The bottom of a frustrated band on an infinite decorated chain of four sites per cell

The operator cᵢ† puts a particle on site i. H is the sum of h over all shifts of the site numbers by multiples of 4. Enclose the lowest one-particle energy E₀ for
  (a) h = (−2c₁†c₃ + c₁†c₆ + c₂†c₃ − c₂†c₄ − c₂†c₅ − c₂†c₇ − c₃†c₆ + h.c.)
  (b) h = (c₁†c₃ − c₁†c₆ − c₂†c₃ − c₂†c₄ − c₂†c₅ − c₂†c₇ − c₃†c₆ + h.c.) − c₁†c₁ − c₃†c₃ + 2c₄†c₄
  (c) h = (−c₁†c₃ − 2c₁†c₆ + c₂†c₃ + c₂†c₄ − c₂†c₅ + c₂†c₇ − 2c₃†c₆ + h.c.) + 2c₂†c₂ + 2c₄†c₄
  (d) h = (2c₁†c₃ + 2c₁†c₆ + c₂†c₃ + 2c₂†c₄ + 2c₂†c₅ + 2c₂†c₇ − c₃†c₆ + h.c.) + 2c₁†c₁ + c₂†c₂ + 2c₃†c₃ + c₄†c₄

Bounds are rounded outwards (lower ones down, upper ones up). Percentages come from the rounded numbers as printed.

(a) For amplitudes that gain a phase z = exp(ik) per cell, H becomes
  [0, z − z⁻¹, −2, 0]
  [z⁻¹ − z, 0, 1 − z − z⁻¹, −1]
  [−2, 1 − z⁻¹ − z, 0, 0]
  [0, −1, 0, 0]
Making every hopping negative can only lower E₀, as replacing ψ by |ψ| shows. The least ratio Hψ/ψ of any positive ψ is then a lower bound (Barta). With all hoppings negative and z = 1, (4, 5, 5, 1) goes to (−20, −24, −23, −5), so E₀ ≥ −5.

With the true signs, and x = cos k in [−1, 1], the leading minors of H + 3.8 are
  3.8
  4x² + 10.44 ≥ 10.44, least at x = 0
  15.2x + 20.672 ≥ 5.472, least at x = −1
  57.76x + 68.1136 ≥ 10.3536, least at x = −1
The last is never negative and the others are positive, so by Sylvester's criterion E₀ ≥ −3.8. But det(H + 3.7) = 54.76x + 54.5161 is −0.2439 at x = −1, so a level lies below −3.7.

Hence −3.8 ≤ E₀ ≤ −3.7, a gap of 2.7% of the upper bound's depth below the spectrum's mean (at 0). Numerically (uncertified) E₀ ≈ −3.7025, so the lower bound has 98% of the slack.

(b) Now H(z) is
  [−1, −z − z⁻¹, 1, 0]
  [−z⁻¹ − z, 0, −1 − z − z⁻¹, −1]
  [1, −1 − z⁻¹ − z, −1, 0]
  [0, −1, 0, 2]
With all hoppings negative and z = 1, (4, 5, 5, 1) goes to (−19, −24, −24, −3), so E₀ ≥ −24/5 = −4.8.

With the true signs, the leading minors of H + 3.8 are
  2.8
  −4x² + 10.64 ≥ 6.64, least at x = −1
  −14.4x² − 7.2x + 23.192 ≥ 1.592, least at x = 1
  −83.52x² − 41.76x + 127.6736 ≥ 2.3936, least at x = 1
So E₀ ≥ −3.8. But det(H + 3.7) = −77.52x² − 38.76x + 110.9761 is −5.3039 at x = 1, so a level lies below −3.7.

Hence −3.8 ≤ E₀ ≤ −3.7, a gap of 2.7% of the upper bound's depth below the spectrum's mean (at 0). Numerically E₀ ≈ −3.7707, so the upper bound has 71% of the slack.

(c) Now H(z) is
  [0, −2z − z⁻¹, −1, 0]
  [−2z⁻¹ − z, 2, 1 + z − 2z⁻¹, 1]
  [−1, 1 + z⁻¹ − 2z, 0, 0]
  [0, 1, 0, 2]
With all hoppings negative and z = 1, (5, 6, 6, 1) goes to (−24, −28, −29, −4), so E₀ ≥ −29/6 ≥ −4.84.

With the true signs, the leading minors of H + 3.5 are
  3.5
  −8x² + 18.25 ≥ 10.25, least at x = −1
  13x + 17.375 ≥ 4.375, least at x = −1
  71.5x + 84.3125 ≥ 12.8125, least at x = −1
So E₀ ≥ −3.5. But det(H + 3.4) = 69.12x + 63.0096 is −6.1104 at x = −1, so a level lies below −3.4.

Hence −3.5 ≤ E₀ ≤ −3.4, a gap of 2.3% of the upper bound's depth below the spectrum's mean (at 1). Numerically E₀ ≈ −3.4335, so the lower bound has 67% of the slack.

(d) Now H(z) is
  [2, 2z + 2z⁻¹, 2, 0]
  [2z⁻¹ + 2z, 1, 1 + 2z − z⁻¹, 2]
  [2, 1 + 2z⁻¹ − z, 2, 0]
  [0, 2, 0, 1]
With all hoppings negative and z = 1, (5, 7, 5, 3) goes to (−28, −39, −28, −11), so E₀ ≥ −28/5 = −5.6.

With the true signs, the leading minors of H + 3.4 are
  5.4
  −16x² + 23.76 ≥ 7.76, least at x = −1
  −27.2x² + 5.2x + 56.704 ≥ 24.304, least at x = −1
  −119.68x² + 22.88x + 148.8576 ≥ 6.2976, least at x = −1
So E₀ ≥ −3.4. But det(H + 3.3) = −113.52x² + 23.22x + 121.1641 is −15.5759 at x = −1, so a level lies below −3.3.

Hence −3.4 ≤ E₀ ≤ −3.3, a gap of 2.1% of the upper bound's depth below the spectrum's mean (at 3/2). Numerically E₀ ≈ −3.3723, so the upper bound has 72% of the slack.